H₄³⁺ as a triangle with a tail: a lower bound from the local energy of a combination of Slater functions

An electron moves around these fixed nuclei, with positions (x, y, z) in bohr:
  1: charge 1 at (0.142, 0, 0)
  2: charge 1 at (−0.551, 0.4, 0)
  3: charge 1 at (−0.551, −0.4, 0)
  4: charge 1 at (0.96, 0, 0)
E is the ground-state energy. In atomic units, without the constant repulsion between the nuclei, H = −∇²/2 + V, where V is the sum over the nuclei of −(charge)/(distance from the nucleus). Write Δ for ∇².
A variational calculation with many Gaussians gives E ≈ −3.6629 (computed). The task is to prove a lower bound without a basis set.

Terms that are alike share a coefficient, and are written as sums:
  Σ is over all the nuclei
  Σ_A is over nucleus 1
  Σ_B is over nuclei 2 and 3
  Σ_C is over nucleus 4
  Σ_K is over the pairs (1, 2) and (1, 3), 0.80 apart
  Σ_L is over the pair (1, 4), 0.82 apart
  Σ_M is over the pair (2, 3), 0.80 apart
  Σ_T is over the triple (1, 2, 3)
Inside a sum, a, b and d are the electron's distances from the first, second and third nucleus. So |∇a| = 1 and Δa = 2/a, and c = ∇a·∇b is the cosine of the angle between the directions to the two nuclei. Also r² = x² + y² + z².

For a positive function P, which may have cusps but no kink across a surface, the local energy of φ = P is
  W = Hφ/φ = V − ΔP/(2P).
For any state ψ, integration by parts gives ⟨ψ|H − W|ψ⟩ = ∫|∇ψ − ψ∇φ/φ|²/2 ≥ 0, so E ≥ inf W (Barta's inequality). If P is a linear combination of fixed functions, W ≥ a given bound is one linear constraint on the coefficients for each point, so the best bound comes from linear programs, and needs no integrals. Only a few constraints are active. Adding a multiple of f to P changes W at the rate ((V − W)f − Δf/2)/P. The sum of these rates, weighted by the active constraints' Lagrange multipliers, is the rate at which the best bound starts to change, so it gives the coefficient's sign. The exception is an f that outgrows P far away, as a negative coefficient would then make P negative. Limits are for ε → 0⁺. Where W diverges, the constraint is that its leading coefficient is not negative, and the rates are those of that coefficient. The rates use the printed coefficients. Multipliers and optimized values are only computed. The multipliers add up to 1, apart from those where W diverges, and negligible ones are left out. “Proved” means that P > 0 and W ≥ the bound were verified for all configurations by interval arithmetic on boxes, with 1/r as a coordinate far away, and with each pole bounded through its coefficient. Proved bounds are rounded down, and the gaps and their percentages come from the bounds and E as printed.

Far away, W tends to −k²/2 if P falls off as exp(−kr), so the bound can only approach E if k ≤ √(−2E) ≈ 2.71. Start with equal orbitals on all the nuclei, P = Σ(exp(−2.6a)). At a nucleus, W has a pole with coefficient 2.6/P minus the charge. For one nucleus of each kind:
  nucleus 1: P ≈ 1.369, coefficient 0.899
  nucleus 2: P ≈ 1.267, coefficient 1.052
  nucleus 4: P ≈ 1.154, coefficient 1.253
No pole is negative, and E ≥ −5.18 is proved, which leaves a gap of 1.5 to the computed E. W is lowest at (−0.3, 0, 0), 0.44 from nucleus 1, which is constraint (1).

Each new term comes from a scan of simple ones, with exponents and constants sized from the variational calculation. Every candidate in turn is added, with all the coefficients roughly optimized, and is set aside if that fails or makes them very large. One of the rest is picked by how close its bound comes to the computed E, with a penalty for a long formula. The other candidates shown are sampled afterwards, favouring those that gain, but leaving out any that beat it or nearly tie. Pairs of the candidates shown are tried too, though some may be skipped. A pair is kept only if it looks clearly better than those tried that include the term picked and have no tiny coefficient. The search also tries dropping a term that it added earlier. These tries are reported only when they are adopted.

Round 1. About 120 candidates are tried for a term βf, including these:
  f = x² exp(−2.6√(2 + r²))/(2 + r²), Δf = (2/(2 + r²) − 18.2x²/((2 + r²)√(2 + r²)) − 14x²/(2 + r²)² + 6.76r²x²/(2 + r²)² + 13r²x²/((2 + r²)²√(2 + r²)) + 8r²x²/(2 + r²)³) exp(−2.6√(2 + r²)).
  f = Σ_L(exp(−2.6b)/(2 + a)), Δf = Σ_L((−5.2/(b(2 + a)) + 6.76/(2 + a) − 2/(a(2 + a)²) + 5.2c/(2 + a)² + 2/(2 + a)³) exp(−2.6b)).
  f = Σ_A(a² exp(−2.6a)), Δf = Σ_A((6 − 15.6a + 6.76a²) exp(−2.6a)). It outgrows P far away, so β ≥ 0.
  f = exp(−4√(0.5 + r²)), Δf = (16r²/(0.5 + r²) + 4r²/((0.5 + r²)√(0.5 + r²)) − 12/√(0.5 + r²)) exp(−4√(0.5 + r²)).
  f = Σ_K((b − a) exp(−2.6b)), Δf = Σ_K((−2/a + 2/b − 10.4 + 5.2a/b − 6.76a + 6.76b + 5.2c) exp(−2.6b)).
  f = x² exp(−2.6√(0.5 + r²))/(0.5 + r²), Δf = (2/(0.5 + r²) − 18.2x²/((0.5 + r²)√(0.5 + r²)) − 14x²/(0.5 + r²)² + 6.76r²x²/(0.5 + r²)² + 13r²x²/((0.5 + r²)²√(0.5 + r²)) + 8r²x²/(0.5 + r²)³) exp(−2.6√(0.5 + r²)).
With all the coefficients optimized again:
  f | rate at (1) | best β | bound
  x² exp(−2.6√(2 + r²))/(2 + r²) | −0.0043 | −9.0 | −5.14
  Σ_L(exp(−2.6b)/(2 + a)) | −0.061 | −1.4 | −5.09
  Σ_A(a² exp(−2.6a)) | −0.21 | no gain (meaning under about 1% of what is left to gain)
  exp(−4√(0.5 + r²)) | 0.20 | 6.0 | −4.57
  Σ_K((b − a) exp(−2.6b)) | 2.6 | 0.58 | −4.40
  x² exp(−2.6√(0.5 + r²))/(0.5 + r²) | 0.17 | 1.2 | −5.08
Keep Σ_K((b − a) exp(−2.6b)), so that P = Σ(exp(−2.6a)) + β Σ_K((b − a) exp(−2.6b)).
With β = 0.5, E ≥ −4.42 is proved, which leaves a gap of 0.76.

Round 2. About 120 candidates are tried for a term γf, including these:
  f = Σ_A(a exp(−4a)), Δf = Σ_A((2/a − 16 + 16a) exp(−4a)).
  f = x exp(−4√(0.5 + r²)), Δf = (16r²x/(0.5 + r²) + 4r²x/((0.5 + r²)√(0.5 + r²)) − 20x/√(0.5 + r²)) exp(−4√(0.5 + r²)).
  f = Σ_A(a exp(−2.6a)), Δf = Σ_A((2/a − 10.4 + 6.76a) exp(−2.6a)). It outgrows P far away, so γ ≥ 0.
  f = Σ_B(exp(−4a)), Δf = Σ_B((16 − 8/a) exp(−4a)).
  f = Σ_K(ab exp(−2a − 2b)), Δf = Σ_K((2a/b + 2b/a − 8a − 8b + 2c + 8ab − 4ac − 4bc + 8abc) exp(−2a − 2b)).
With all the coefficients optimized again:
  f | best γ | bound
  Σ_A(a exp(−4a)) | 1.1 | −4.31
  x exp(−4√(0.5 + r²)) | 1.3 | −4.33
  Σ_A(a exp(−2.6a)) | 0.45 | −4.20
  Σ_B(exp(−4a)) | no gain
  Σ_K(ab exp(−2a − 2b)) | 2.4 | −4.15
Keep Σ_K(ab exp(−2a − 2b)), so that P = Σ(exp(−2.6a)) + β Σ_K((b − a) exp(−2.6b)) + γ Σ_K(ab exp(−2a − 2b)).
With γ = 2.4 and β = 0.38, E ≥ −4.16 is proved, which leaves a gap of 0.50.
At the optimum, the active constraints are:
  (1) (0.51, 0.25, 0), 0.44 from nucleus 1: multiplier 0.52
  (2) (0.2, 0, 2.1), 2.1 from nucleus 1: multiplier 0.48
  (3) (ε − 0.551, 0.4, 0), on nucleus 2: the coefficient of 1/ε in W, multiplier 0.0088

Round 3. So far k = 2.6. Try other values in P = Σ(exp(−ka)) + β Σ_K((b − a) exp(−kb)) + γ Σ_K(ab exp(−2a − 2b)), optimizing the coefficients for each:
  k = 1.9: −4.60
  k = 2.1: −4.37
  k = 2.3: −4.21
  k = 2.5: −4.14
  k = 2.6: −4.15
  k = 2.7: −4.29
Keep k = 2.5, so that P = Σ(exp(−2.5a)) + β Σ_K((b − a) exp(−2.5b)) + γ Σ_K(ab exp(−2a − 2b)).
With γ = 2 and β = 0.37, E ≥ −4.15 is proved, which leaves a gap of 0.49.
At the optimum, the active constraints are:
  (1) (0.51, 0, 0), 0.37 from nucleus 1: multiplier 0.8
  (2) (−0.44, 0, 0), 0.42 from nuclei 2 and 3: multiplier 0.2
  (3) (ε − 0.551, 0.4, 0), on nucleus 2: the coefficient of 1/ε in W, multiplier 0.13

Round 4. About 120 candidates are tried for a term δf, including these:
  f = Σ_L((a − b)² exp(−1.25a − 1.25b)), Δf = Σ_L((4(a − b)/a − 2.5(a − b)²/a − 4(a − b)/b − 2.5(a − b)²/b + 4(1 − c) + 3.125(1 + c)(a − b)²) exp(−1.25a − 1.25b)).
  f = Σ_C(a² exp(−4a)), Δf = Σ_C((6 − 24a + 16a²) exp(−4a)).
  f = Σ_L((b² − a²) exp(−4b)), Δf = Σ_L((8a²/b − 24b − 16a² + 16ac + 16b²) exp(−4b)).
  f = Σ_K(exp(−1.25a − 1.25b)), Δf = Σ_K((−2.5/a − 2.5/b + 3.125(1 + c)) exp(−1.25a − 1.25b)).
With all the coefficients optimized again:
  f | rates at (1), (2), (3) | weighted sum | best δ | bound
  Σ_L((a − b)² exp(−1.25a − 1.25b)) | −1.5, −0.039, −0.030 | −1.2 | −0.28 | −4.04
  Σ_C(a² exp(−4a)) | 0.045, −0.028, −0.0046 | 0.030 | 1.7 | −4.10
  Σ_L((b² − a²) exp(−4b)) | 1.1, −0.024, −0.0034 | 0.87 | 0.28 | −4.07
  Σ_K(exp(−1.25a − 1.25b)) | −0.35, 0.49, −0.051 | −0.19 | −0.042 | −4.14
Keep Σ_L((a − b)² exp(−1.25a − 1.25b)), so that P = Σ(exp(−2.5a)) + β Σ_K((b − a) exp(−2.5b)) + γ Σ_K(ab exp(−2a − 2b)) + δ Σ_L((a − b)² exp(−1.25a − 1.25b)).
With δ = −0.3, γ = 1.1 and β = 0.459, E ≥ −4.05 is proved, which leaves a gap of 0.39.
At the optimum, the active constraints are:
  (1) (−0.62, 0, 0), 0.41 from nuclei 2 and 3: multiplier 0.47
  (2) (−0.15, 0, 0.31), 0.43 from nucleus 1: multiplier 0.41
  (3) (0.3, 0, 0.6), 0.62 from nucleus 1: multiplier 0.12
  (4) (ε − 0.551, 0.4, 0), on nucleus 2: the coefficient of 1/ε in W, multiplier 0.4

Round 5. About 120 candidates are tried for a term ηf, including these:
  f = Σ_L(exp(−2.5b)/(1 + a)), Δf = Σ_L((−5/(b(1 + a)) + 6.25/(1 + a) − 2/(a(1 + a)²) + 5c/(1 + a)² + 2/(1 + a)³) exp(−2.5b)).
  f = Σ_M((a² − b²) exp(−10a) + (b² − a²) exp(−10b)), Δf = Σ_M((−60a + 20b²/a + 100a² − 100b² + 40bc) exp(−10a) + (20a²/b − 60b − 100a² + 40ac + 100b²) exp(−10b)).
  f = Σ_T(exp(−0.84a − 0.84b − 0.84d)).
  f = Σ_M(b² exp(−2.5a) + a² exp(−2.5b)), Δf = Σ_M((6 − 5b²/a + 6.25b² − 10bc) exp(−2.5a) + (6 − 5a²/b + 6.25a² − 10ac) exp(−2.5b)). It outgrows P far away, so η ≥ 0.
  f = Σ_L(exp(−2.5b)/(2 + a)), Δf = Σ_L((−5/(b(2 + a)) + 6.25/(2 + a) − 2/(a(2 + a)²) + 5c/(2 + a)² + 2/(2 + a)³) exp(−2.5b)).
  f = Σ_B(a³ exp(−2.5a)), Δf = Σ_B((12a − 20a² + 6.25a³) exp(−2.5a)). It outgrows P far away, so η ≥ 0.
With all the coefficients optimized again:
  f | rates at (1), (2), (3), (4) | weighted sum | best η | bound
  Σ_L(exp(−2.5b)/(1 + a)) | −0.071, −0.16, −0.12, −0.012 | −0.12 | −0.65 | −3.97
  Σ_M((a² − b²) exp(−10a) + (b² − a²) exp(−10b)) | 0.66, 0.035, 0.00032, −6.1 | −2.1 | −0.014 | −4.03
  Σ_T(exp(−0.84a − 0.84b − 0.84d)) | 0.57, 0.32, −0.037, −0.045 | 0.38 | 0.72 | −3.98
  Σ_M(b² exp(−2.5a) + a² exp(−2.5b)) | −4.3, −1.3, −0.13, 1.0 | −2.2 | no gain
  Σ_L(exp(−2.5b)/(2 + a)) | −0.042, −0.086, −0.062, −0.0076 | −0.065 | −1.3 | −3.96
  Σ_B(a³ exp(−2.5a)) | −1.0, −0.52, 0.18, −0.074 | −0.69 | no gain
Keep Σ_L(exp(−2.5b)/(2 + a)), so that P = Σ(exp(−2.5a)) + β Σ_K((b − a) exp(−2.5b)) + γ Σ_K(ab exp(−2a − 2b)) + δ Σ_L((a − b)² exp(−1.25a − 1.25b)) + η Σ_L(exp(−2.5b)/(2 + a)).
With η = −1.3, δ = −0.53, γ = 1 and β = 0.47, E ≥ −3.98 is proved, which leaves a gap of 0.32.
At the optimum, the active constraints are:
  (1) (−0.69, 0, 0), 0.42 from nuclei 2 and 3: multiplier 0.51
  (2) (−0.12, 0, 0.32), 0.41 from nucleus 1: multiplier 0.45
  (3) (0.71, 0, 0), 0.25 from nucleus 4: multiplier 0.04
  (4) (ε − 0.551, 0.4, 0), on nucleus 2: the coefficient of 1/ε in W, multiplier 0.34

Round 6. About 120 candidates are tried for a term ζf, including these:
  f = Σ_A(exp(−4a)), Δf = Σ_A((16 − 8/a) exp(−4a)).
  f = Σ_C(exp(−2.5a)/(1 + a)), Δf = Σ_C((−5/(a(1 + a)) + 6.25/(1 + a) − 2/(a(1 + a)²) + 5/(1 + a)² + 2/(1 + a)³) exp(−2.5a)).
  f = x exp(−2.5√(0.5 + r²))/(0.5 + r²), Δf = (−12.5x/((0.5 + r²)√(0.5 + r²)) − 10x/(0.5 + r²)² + 6.25r²x/(0.5 + r²)² + 12.5r²x/((0.5 + r²)²√(0.5 + r²)) + 8r²x/(0.5 + r²)³) exp(−2.5√(0.5 + r²)).
  f = Σ_B(exp(−4a)).
  f = Σ_T(exp(−0.84a − 0.84b − 0.84d)).
With all the coefficients optimized again:
  f | rates at (1), (2), (3), (4) | weighted sum | best ζ | bound
  Σ_A(exp(−4a)) | −0.28, −0.15, −0.71, −0.045 | −0.25 | −0.18 | −3.93
  Σ_C(exp(−2.5a)/(1 + a)) | −0.042, −0.14, 2.8, −0.0087 | 0.025 | no gain
  x exp(−2.5√(0.5 + r²))/(0.5 + r²) | −0.19, −0.34, 0.11, 0.054 | −0.23 | −0.17 | −3.94
  Σ_B(exp(−4a)) | −0.56, −0.72, −0.13, 3.2 | 0.47 | 0.055 | −3.95
  Σ_T(exp(−0.84a − 0.84b − 0.84d)) | 0.48, 0.28, −0.38, −0.050 | 0.34 | 0.73 | −3.90
Keep Σ_T(exp(−0.84a − 0.84b − 0.84d)), so that P = Σ(exp(−2.5a)) + β Σ_K((b − a) exp(−2.5b)) + γ Σ_K(ab exp(−2a − 2b)) + δ Σ_L((a − b)² exp(−1.25a − 1.25b)) + η Σ_L(exp(−2.5b)/(2 + a)) + ζ Σ_T(exp(−0.84a − 0.84b − 0.84d)).
With ζ = 0.7, η = −1.1, δ = −0.56, γ = 1.6 and β = 0.41, E ≥ −3.91 is proved, which leaves a gap of 0.25.
At the optimum, the active constraints are:
  (1) (0.05, 0, 0.36), 0.37 from nucleus 1: multiplier 0.78
  (2) (0.55, 0.52, 0), 0.66 from nuclei 1 and 4: multiplier 0.15
  (3) (0.68, 0, 0), 0.28 from nucleus 4: multiplier 0.07
  (4) (ε − 0.551, 0.4, 0), on nucleus 2: the coefficient of 1/ε in W, multiplier 0.28

Round 7. About 120 candidates are tried for a term κf, including these:
  f = Σ_K(exp(−1.25a − 2.5b)), Δf = Σ_K((−2.5/a − 5/b + 1.5625(5 + 4c)) exp(−1.25a − 2.5b)).
  f = Σ_K(exp(−1.25a − 1.25b)).
  f = Σ_B(a³ exp(−2.5a)). It outgrows P far away, so κ ≥ 0.
  f = exp(−2.5√(0.5 + r²)), Δf = (6.25r²/(0.5 + r²) + 2.5r²/((0.5 + r²)√(0.5 + r²)) − 7.5/√(0.5 + r²)) exp(−2.5√(0.5 + r²)).
  f = Σ_K((a − b) exp(−2.5a)), Δf = Σ_K((2/a − 2/b − 10 + 5b/a + 6.25a − 6.25b + 5c) exp(−2.5a)).
  f = Σ_L(exp(−1.25a − 1.25b)), Δf = Σ_L((−2.5/a − 2.5/b + 3.125(1 + c)) exp(−1.25a − 1.25b)).
  f = Σ_K(exp(−1.25a − 1.25b)/(a + b)), Δf = Σ_K((−2.5/(a(a + b)) − 2.5/(b(a + b)) + 3.125(1 + c)/(a + b) − 2/(a(a + b)²) − 2/(b(a + b)²) + 5(1 + c)/(a + b)² + 4(1 + c)/(a + b)³) exp(−1.25a − 1.25b)).
With all the coefficients optimized again:
  f | rates at (1), (2), (3), (4) | weighted sum | best κ | bound
  Σ_K(exp(−1.25a − 2.5b)) | −0.0902, −0.236, −0.309, 0.431 | −0.0067 | no gain
  Σ_K(exp(−1.25a − 1.25b)) | 0.33, −0.22, −0.78, −0.038 | 0.16 | 0.50 | −3.857
  Σ_B(a³ exp(−2.5a)) | −0.33, 0.081, −0.47, −0.060 | −0.29 | no gain
  exp(−2.5√(0.5 + r²)) | 0.21, 0.085, −0.16, −0.074 | 0.14 | 1.1 | −3.807
  Σ_K((a − b) exp(−2.5a)) | −0.12, −0.20, 0.15, 0.023 | −0.11 | no gain
  Σ_L(exp(−1.25a − 1.25b)) | −0.025, 0.42, 1.8, −0.045 | 0.16 | 2.1 | −3.834
  Σ_K(exp(−1.25a − 1.25b)/(a + b)) | −0.18, −0.51, −0.78, 0.52 | −0.13 | −0.044 | −3.899
Keep exp(−2.5√(0.5 + r²)), so that P = Σ(exp(−2.5a)) + β Σ_K((b − a) exp(−2.5b)) + γ Σ_K(ab exp(−2a − 2b)) + δ Σ_L((a − b)² exp(−1.25a − 1.25b)) + η Σ_L(exp(−2.5b)/(2 + a)) + ζ Σ_T(exp(−0.84a − 0.84b − 0.84d)) + κ exp(−2.5√(0.5 + r²)).
With κ = 1, ζ = 0.9, η = −0.99, δ = −0.75, γ = 1.06 and β = 0.414, E ≥ −3.81 is proved, which leaves a gap of 0.15.

In all, P = Σ(exp(−2.5a)) + 0.414 Σ_K((b − a) exp(−2.5b)) + 1.06 Σ_K(ab exp(−2a − 2b)) − 0.75 Σ_L((a − b)² exp(−1.25a − 1.25b)) − 0.99 Σ_L(exp(−2.5b)/(2 + a)) + 0.9 Σ_T(exp(−0.84a − 0.84b − 0.84d)) + exp(−2.5√(0.5 + r²))
gives E ≥ −3.81. The gap is 4.0% of the binding energy, −E.